Lower bounds from spin-reflection positivity for a C₁₂H₁₂ non-Kekulé diradical with one hexagon in the Pariser–Parr–Pople model

The molecule is C₁₂H₁₂, with the SMILES [CH2]C(=C)c1ccc(C=C)cc1[CH2]. Its 12 carbons, numbered in that order, have one π orbital each, and the 12 bonds are 1–2–3, 4–5–6–7–8–9, 10–11–12, 2–4, 4–11 and 7–10. The Hamiltonian is H = −t Σ hᵢⱼ + U Σ nᵢ↑nᵢ↓ + Σ Vᵢⱼ(nᵢ − 1)(nⱼ − 1), where hᵢⱼ = Σσ (c†ᵢσ cⱼσ + h.c.) hops along a bond. Here t = 2.4 eV and U = 8 eV. The geometry is idealized as flat, with bonds of 1.4 Å, regular rings, radial bonds from the rings and 120° angles in the chains; 1–2–4–5 and 10–7–8–9 are trans. The last sum has each pair of atoms once. At r Å apart, Vᵢⱼ is the screened form U/(2√(1 + 0.6117r²)) rounded to 0.01 eV, which at the shortest distances gives 2.70 eV at 1.40 Å, 1.87 eV at 2.42 Å and 1.66 eV at 2.80 Å.

E(M) is the lowest energy of this finite lattice model with 12 π electrons and Sᶻ = M, that is, with total spin at least M. We certify these energies and the spin gap.

Bounds are rounded outwards (lower ones down, upper ones up), unless marked ≈. Differences and percentages come from the printed numbers, and errors marked < are rounded up.

Atoms 1, 3, 4, 6, 8, 10 and 12 form one sublattice, against five in the other, and we start from half the difference, M = 1. Exchange particles and holes for the down spins, with a sign on one sublattice. A state becomes a 792×792 matrix W, indexed by the occupations a of seven up electrons and b of seven down holes. H acts as L(W) = TW + WT + D∘W, where T is the spinless hopping, ∘ multiplies entries, and D(a, b) = ½Σᵢⱼ Vᵢⱼ(aᵢ − bᵢ)(aⱼ − bⱼ) with Vᵢᵢ = 8 eV. Moving one electron from atom 1 to 2 costs D = 8 − 2.7 = 5.3 eV. The matrix V has no eigenvalue below 4.58 eV, so the cross term −a·Vb is minus a Gram matrix.

Replacing a Hermitian W by |W| can't raise that term and changes no other, so some lowest state has W₀ ⪰ 0 (Lieb). If W ≻ 0 and L(W) ⪰ eW, then E(1) tr(W₀W) = tr(W₀L(W)) ≥ e tr(W₀W). This matrix form of Barta's bound needs only 792×792 factorizations for 627,264 amplitudes. The Hückel levels are ±5.554, ±4.313, ±3.227, ±2.641, ±1.510 and 0 (twice) eV. W = 1 has L(W) = 2T, so the lowest seven give e ≈ 2×(−17.245) = −34.490 eV. The best determinant found gives −20.18737 eV and a converged Lanczos vector −22.06442 eV. Errors below are measured from the latter, as shares of the correlation energy between the two, 1.87705 eV.

The matrix exp(−βT) is a projected spin-density-wave state, and multiplying its entries by exp(−gD), a Jastrow factor, keeps it positive (β and g are in 1/eV). With tr W² = 1 and δ = 10⁻⁷ added to the diagonal, the largest e and the Rayleigh quotient bracket E(1) (a dash is below −100):

β | g = 0 | g = 0.02 | g = 0.05 | g = 0.07 | g = 0.1
0.2 | [−24.7, −17.6] | [−25.1, −16.9] | [−25.9, −15.7] | [−26.4, −14.8] | [−27.2, −13.4]
0.4 | [–, −20.1] | [−60, −20.4] | [−23.5, −20.3] | [−23.6, −19.9] | [−24.4, −19.0]
0.5 | [–, −20.1] | [−89, −20.6] | [−27.7, −20.9] | [−23.2, −20.8] | [−23.8, −20.1]
1 | [–, −19.5] | [–, −20.5] | [−54, −21.41] | [−41, −21.68] | [−35, −21.58]
2 | [–, −19.2] | [–, −20.2] | [−96, −21.30] | [−75, −21.64] | [−68, −21.66]
5 | [–, −19.2] | [–, −20.2] | [–, −21.26] | [–, −21.60] | [–, −21.64]

The best lower bound here, at β = 0.5 and g = 0.07, errs by 60%, and the best upper bound, at β = 1 and g = 0.07, by 20%. The latter state's own lower bound is worse than that of W = 1. Lanczos vectors grown from W = 1 needn't be positive, so δ is tuned for their lower bounds.

steps | least eigenvalue of W | δ | E(1) ≥ | error | E(1) ≤ | error
4 | −0.03 | 0.1 | −27.66 | 298% | −17.525 | 242%
8 | −0.01 | 0.1 | −24.26 | 117% | −21.193 | 46%
12 | −0.01 | 0.3 | −28.90 | 364% | −21.928 | 7.3%
16 | −0.009 | 0.1 | −29.50 | 396% | −22.0550 | 0.50%
24 | −6×10⁻⁵ | 0.001 | −24.73 | 142% | −22.06436 | 0.0032%
32 | −5×10⁻⁶ | 3×10⁻⁵ | −22.47 | 22% | −22.06442 | <0.0006%

After 95 Lanczos steps, W's eigenvalues begin 0.887, 0.230, 0.171, 0.165 and 0.140, and four of the 792 are below 10⁻⁷. With δ = 10⁻⁹ it proves −22.06443 ≤ E(1) ≤ −22.06442 eV, in 9.5 s. Other sectors go the same way.

M | size of W | free electrons | E(M) ≥ | E(M) ≤ | E(M) − E(M − 1)
0 | 924 | −34.490 | −22.0645 | −22.0644 | –
1 | 792 | −34.490 | −22.0645 | −22.0644 | [−0.0001, 0.0001]
2 | 495 | −31.470 | −20.0983 | −20.0982 | [1.9661, 1.9663]
3 | 220 | −26.188 | −16.7177 | −16.7176 | [3.3805, 3.3807]
4 | 66 | −19.734 | −12.4857 | −12.4856 | [4.2319, 4.2321]
5 | 12 | −11.108 | −6.8450 | −6.8449 | [5.6406, 5.6408]
6 | 1 | 0.000 | 0.0000 | 0.0000 | [6.8449, 6.8450]

So E(1) belongs to a triplet, no state lies more than 0.0001 eV below it, and the lowest state of higher spin is 1.9661 to 1.9663 eV above it, against 3.020 eV for free electrons.